A particle in a convex octagon

The vertices are A(1, 0), B(4, 0), C(6, 2), D(6, 3), E(5, 4), F(1, 4), G(0, 2) and H(0, 1). Bound the lowest eigenvalue λ of the continuum −∇² with hard walls.

Bounds are rounded outwards (lower ones down, upper ones up), and mean energies are rounded up. Gaps and errors come from the printed bounds.

Each side has a linear function d that vanishes on it, and a point's distance from it is d/|∇d|.

side | function | length | value at (3, 2) | length/distance
AB | d₁ = y | 3 | 2 | 3/2
BC | d₂ = y + 4 − x | 2√2 | 3 | 4/3
CD | d₃ = 6 − x | 1 | 3 | 1/3
DE | d₄ = 9 − x − y | √2 | 4 | 1/2
EF | d₅ = 4 − y | 4 | 2 | 2
FG | d₆ = 2x + 2 − y | √5 | 6 | 5/6
GH | d₇ = x | 1 | 3 | 1/3
HA | d₈ = x + y − 1 | √2 | 4 | 1/2

The area is S = 20, the perimeter P = 16.893, and the last column adds up to Q = 7.3333. As d₁ + d₅ = 4, the inradius is R ≤ 4/(1 + 1) ≤ 2.000. With j = 2.4048255… the first zero of J₀, the classical inequalities for convex regions give:

name | inequality | bound
Hersch | λ ≥ (π/2R)² | 0.6168
Makai | λ ≥ (πP/4S)² | 0.4400
Faber–Krahn | λ ≥ πj²/S | 0.9084
Pólya–Szegő | λ ≤ j²Q/2S | 1.061
Pólya | λ ≤ (πP/2S)² | 1.761

Next, |∇ψ|² = (1/10)(∂xψ + 3∂yψ)² + (1/10)(3∂xψ − ∂yψ)². The longest chords in these directions are (4/3)×(1, 3) (between E and (11/3, 0)) and (12/7)×(3, −1) (between C and (6/7, 26/7)). On a chord t×v, the squared derivative along v costs at least π²/t², so λ ≥ π²(9/160 + 49/1440) ≥ 0.8910.

Barta's bound is the infimum of −∇²φ/φ for a positive φ. With φ = d₁^0.7 d₂^0.4 d₃^0.7 d₄^0.3 d₅^0.8 d₆^0.5 d₇^0.5 d₈^0.4 that ratio is

0.21/d₁² + 0.48/d₂² + 0.21/d₃² + 0.42/d₄² + 0.16/d₅² + 1.25/d₆² + 0.25/d₇² + 0.48/d₈² − 0.56/(d₁d₂) + 0.42/(d₁d₄) + 1.12/(d₁d₅) + 0.7/(d₁d₆) − 0.56/(d₁d₈) − 0.56/(d₂d₃) + 0.64/(d₂d₅) + 1.2/(d₂d₆) + 0.4/(d₂d₇) − 0.42/(d₃d₄) + 1.4/(d₃d₆) + 0.7/(d₃d₇) + 0.56/(d₃d₈) − 0.48/(d₄d₅) + 0.3/(d₄d₆) + 0.3/(d₄d₇) + 0.48/(d₄d₈) − 0.8/(d₅d₆) + 0.64/(d₅d₈) − 1/(d₆d₇) − 0.4/(d₆d₈) − 0.4/(d₇d₈).

Exact Bernstein coefficients on 12 triangles show it to be at least 0.75. At (2.8, 2), where d = (2, 3.2, 3.2, 4.2, 2, 5.6, 2.8, 3.8), it is 0.7518. This bound is below Faber–Krahn's.

Crouzeix–Raviart elements prove λ₂ ≥ 2.03, so Temple's bound is mean − variance/(2.03 − mean). The trial states are d₁d₂d₃d₄d₅d₆d₇d₈ times a polynomial. The mean energy and variance below belong to the polynomial that is best for Temple, and Rayleigh's upper bound has its own.

degree | terms | mean | variance | Temple | Rayleigh | gap/Rayleigh | time
0 | 1 | 1.091 | 0.459 | 0.602 | 1.091 | 45% | 9 ms
1 | 3 | 1.090 | 0.458 | 0.602 | 1.077 | 44% | 10 ms
2 | 6 | 1.053 | 0.378 | 0.666 | 1.023 | 35% | 10 ms
4 | 15 | 1.047 | 0.2724 | 0.769 | 1.007 | 24% | 20 ms
6 | 28 | 1.0374 | 0.215 | 0.820 | 1.002 | 18% | 30 ms
8 | 45 | 1.0320 | 0.17615 | 0.8554 | 0.9999 | 14% | 60 ms

Lehmann–Goerisch with 966 quintic finite-element functions gives 0.9985127 ≤ λ ≤ 0.9985155. Measured from the latter, Temple's error at degree 8 is about 100 times Rayleigh's. At G, with 153.4°, ψ grows as r^1.17, but these polynomials as r².